Casimir inequalities for a spin-(3/2, ½, ½, ½) Heisenberg strip with four sites and one heptagon per cell

Each cell n ∈ ℤ has spins aₙ, bₙ, cₙ and dₙ of lengths 3/2, ½, ½ and ½ (ħ = 1), and

H = Σₙ [aₙ·bₙ + aₙ·dₙ + cₙ·aₙ₊₁ + bₙ·bₙ₊₁ + dₙ·cₙ₊₁].

Bound the ground-state energy per cell, e, in exact rationals by adding angular momenta.

Bounds and percentage ranges are rounded outwards (lower ends down, upper ends up). The gap and percentages come from the printed bounds.

Averaged over n, let x = ⟨aₙ·bₙ⟩, y = ⟨aₙ·dₙ + cₙ·aₙ₊₁⟩/2, z = ⟨bₙ·bₙ₊₁⟩ and u = ⟨dₙ·cₙ₊₁⟩, so that e = x + 2y + z + u. A block here is two groups of spins, with one coupling inside each and one between them. The pairs in a group of total length A add up to [A(A + 1) − Σs(s + 1)]/2, and groups of lengths A ≥ B have a scalar product in [−B(A + 1), AB]. A block's lowest level, averaged over its images under the lattice's symmetries, is a linear inequality on the means, and a linear program combines these.

Single bonds give x ≥ −5/4, y ≥ −5/4, z ≥ −3/4 and u ≥ −3/4, so e ≥ −5/4 − 5/2 − 3/4 − 3/4 = −21/4 = −5.25.

Blocks of three spins:
- b₂·(b₁ + a₂) ≥ −½×(2 + 1), so x + z ≥ −3/2 (the last optimum had −2).
- c₂·(d₁ + a₃) ≥ −½×(2 + 1), so y + u ≥ −3/2 (was −2).
Then e = (x + z) + y + (y + u) ≥ −3/2 − 5/4 − 3/2 = −17/4 = −4.25. An optimal point is x = −5/4, y = −5/4, z = −1/4, u = −1/4. Such blocks of four, five or six gain nothing in x, y, z and u alone.

Bring in the uncoupled p = ⟨aₙ·bₙ₊₁ + bₙ·aₙ₊₁⟩/2 and q = ⟨aₙ·cₙ₊₁ + dₙ·aₙ₊₂⟩/2, which must cancel in the end:
- With b₁ + a₂ of length 1 or 2, 4 b₂·(b₁ + a₂) + b₁·a₂ is at least −4 − 5/4 = −21/4 or −6 + 3/4 = −21/4, so 4x + 4z + p ≥ −21/4.
- With d₁ + b₂ and c₂ + a₃ of lengths (0, 1), (0, 2), (1, 1) or (1, 2), −2 (d₁ + b₂)·(c₂ + a₃) + 2 d₁·b₂ + c₂·a₃ is at least 0 − 3/2 − 5/4 = −11/4, 0 − 3/2 + 3/4 = −3/4, −2 + 1/2 − 5/4 = −11/4 or −4 + 1/2 + 3/4 = −11/4, so y − 2u − 2p − 2q ≥ −11/4.
- With d₁ + a₃ of length 1 or 2, 4 c₂·(d₁ + a₃) + d₁·a₃ is at least −4 − 5/4 = −21/4 or −6 + 3/4 = −21/4, so 4y + 4u + q ≥ −21/4.
Then e = (1/4)(4x + 4z + p) + (5/8)y + (1/4)(y + u) + (1/8)(y − 2u − 2p − 2q) + (1/4)(4y + 4u + q) ≥ −21/16 − 25/32 − 3/8 − 11/32 − 21/16 = −33/8 = −4.125. An optimal point is x = −1, y = −5/4, z = −3/8, u = −1/4, p = 1/4, q = 3/4.

All two-group blocks of up to six among nine consecutive spins (ordered a₁, b₁, c₁, d₁, a₂, …), with 21 unknowns, give e ≥ −4.0994 from 17 inequalities, a separate certificate that is not printed. The uncoupled p and q were picked with hindsight, by trying subsets of the means in this program's certificate.

From above, take products of blocks in which two groups at full length are coupled to their least total spin. The projection theorem gives the moments, and a bond between blocks has their product. Periods of 1 and 2 cells were searched.
- Single spins, repeated every two cells: point a₁, c₁, b₂, d₂ up and b₁, d₁, a₂, c₂ down. Then x = −3/4, y = −3/4, z = −1/4 and u = 1/4, so e ≤ −9/4 = −2.25.
- Pairs, repeated every two cells: couple a₂ with c₁ to total spin 1, pointing down, so that ⟨c₁·a₂⟩ = −5/4, ⟨aᶻ₂⟩ = −5/4 and ⟨cᶻ₁⟩ = 1/4; likewise a₃ with c₂, pointing up; point b₂, d₂ up and b₁, d₁ down. Then x = −5/8, y = (−2×5/4 − 2×5/8)/4 = −15/16, z = −1/4 and u = 1/8, so e ≤ −21/8 = −2.625.
- Up to five spins, repeated every cell: couple c₁ + b₂ + d₂ (spin 3/2) with a₂ to a singlet, so that, for example, ⟨c₁·a₂⟩ = −5/4. Then x = −5/4, y = −5/4, z = 0 and u = 0, so e ≤ −15/4 = −3.75.

Numerically, locally translation-invariant density matrices on 9 spins certify e ≥ −3.952 (2 s for the best cluster tried), and a matrix-product state of bond dimension 32 certifies e ≤ −3.882 (2 s). The gap between the rational bounds −4.0994 (from all two-group blocks) and −15/4 is 0.349, about 9.0% of |e| ≈ 3.882. By the numerical bounds, the rational lower bound's own error is 42 to 63% of that gap.

The matrix-product state has x = −1.1891, y = −1.2125, z = −0.1250, u = −0.1430, p = 0.1970 and q = 0.2290 (uncertified). Its excess over −33/8, which includes its own error, is the sum of each inequality's slack times its multiplier:

inequality | slack | multiplier | product
4x + 4z + p ≥ −21/4 | 0.1906 | 1/4 | 0.0477
y ≥ −5/4 | 0.0375 | 5/8 | 0.0234
y + u ≥ −3/2 | 0.1445 | 1/4 | 0.0361
y − 2u − 2p − 2q ≥ −11/4 | 0.9715 | 1/8 | 0.1214
4y + 4u + q ≥ −21/4 | 0.0570 | 1/4 | 0.0143

These products, from the rounded means, add up to 0.2429.

With coupling J on the u bonds, e = x + 2y + z + Ju. Leaving out the uncoupled pairs, the inequalities above give:

J | optimal x, y, z, u | e ≥
0 to 2 | −5/4, −5/4, −1/4, −1/4 | −4 − (1/4)J
2 to 4 | −5/4, −3/4, −1/4, −3/4 | −3 − (3/4)J